Ground state of 23 particles with the logarithmic repulsion −ln r on a spherical cap

23 identical classical particles lie on the part z ≥ 1/2 of the sphere ρ² + z² = 1 (ρ is the distance from the z axis). Each of the 253 pairs adds v = −ln r, with r the straight-line distance. Enclose the lowest energy E₀ over all configurations.

Bounds are rounded outwards (lower ones down, upper ones up). Gaps come from the printed bounds.

The tangent in r² at r = 1.25 gives v ≥ 0.27685 − 0.32r² (rounded outwards). All points lie in a ball of squared radius 0.75, so Σ_pairs r² ≤ 396.75, and E₀ ≥ −57.0. A regular 23-gon at ρ = 0.86 has the distances 0.234, 0.464, 0.685, 0.894, 1.085, 1.257, 1.405, 1.527, 1.621, 1.684, 1.716. Unrounded, they give v = 1.452, 0.7678, 0.3780, 0.1124, −0.08201, −0.2288, −0.3402, −0.4234, −0.4829, −0.5212, −0.5400, so E₀ ≤ 2.11.

The best of 600 numerical descents (point group C22v), with its particles grouped by place on the meridian, and with distances and energies from the unrounded positions:
particles | ρ | z | azimuths φ (°) | nearest r | Σv within
1 | 0 | 1 | – | 1 | 0
22 | 0.866 | 0.5 | 0 16 33 49 65 82 98 115 131 147 164 180 196 213 229 245 262 278 295 311 327 344 | 0.246 | −0.774
Pairs between rows add 0. The total, verified and rounded up, gives E₀ ≤ −0.774.

Let K(x, x′) = Σ_m K_m(s, s′) cos m(φ − φ′), s being the place on the meridian. If each K_m is a positive semidefinite form in a few functions of s, then Σ_ij K, with i = j included, is a sum of squares. Subtracting it and sharing the one-body terms among the pairs gives E₀ ≥ 253 min [v − 2K(x, x′) + W(x) + W(x′)] with W = −K(x, x)/22. With functions adapted to the trial configuration above, a semidefinite program picks K at sampled positions, and the minimum is then bounded rigorously on small cells that cover all positions. Its dual, the relaxed optimum, is a pair distribution that no configuration need have. The table gives its (uncertified) particle count and mean z in zones cut midway between the rows above. Gaps are relative to 23a|v′(a)| = 23.0, with a = 0.246 the median nearest distance.
functions for m = 0, 1, … | relaxed optimum | lower bound | gap | seconds
3 2 1 1 1 | 0.32 at 0.96, 22.68 at 0.51 | −13.1 | 54% | 7.4
5 3 2 2 1 1 1 1 | 1.02 at 0.97, 21.98 at 0.51 | −4.77 | 17% | 7.0
6 4 4 3 3 2 2 2 1 1 1 1 | 1 at 1, 22 at 0.5 | −1.696 | 4.0% | 7.9
8 7 6 5 5 4 4 3 3 3 2 2 1 1 1 1 1 | 1.06 at 1, 21.94 at 0.5 | −0.868 | 0.41% | 7.6
11 9 8 8 7 7 6 6 5 5 5 4 4 3 3 2 2 2 1 1 1 1 1 | 1.59 at 0.97, 21.41 at 0.5 | −0.804 | 0.13% | 15

A harmonic costs nothing on a thin ring where its own sum vanishes. On the trial's largest row, the unrounded angles give Σ_ij cos m(φ − φ′) = 0 for m = 1 to 14. Of the best kernel's gap of 0.030 (with shares from unrounded values), 15% is the trial's Σ_ij K, led by m = 0 (15%). Passing from sampled positions to whole cells loses 35%, and the rest is pairs above the minimum.

The number n of particles with z > cos(π/6) ≈ 0.866 is 1 in the trial and 1.59 in the best kernel's relaxed optimum. Once n is fixed, pairs with two, one or no particles there can have separate minima. For n = 1 a new kernel gives 22 × (−0.005981) + 231 × (−0.002839) ≥ −0.788. One more kernel is made for n = 0 and one for n = 2 to 23 together (35 s in all), and each n takes the best bound from any kernel, the earlier ones included:
n | E, at least
0 | −0.381
1 | −0.788
2 | −0.776
3 | −0.513
4 to 23 | −0.216
Bounds above −0.774 rule out all but n = 1 and 2 for a ground state. In all, −0.788 ≤ E₀ ≤ −0.774, a gap of 0.061% against the tangent's 244%.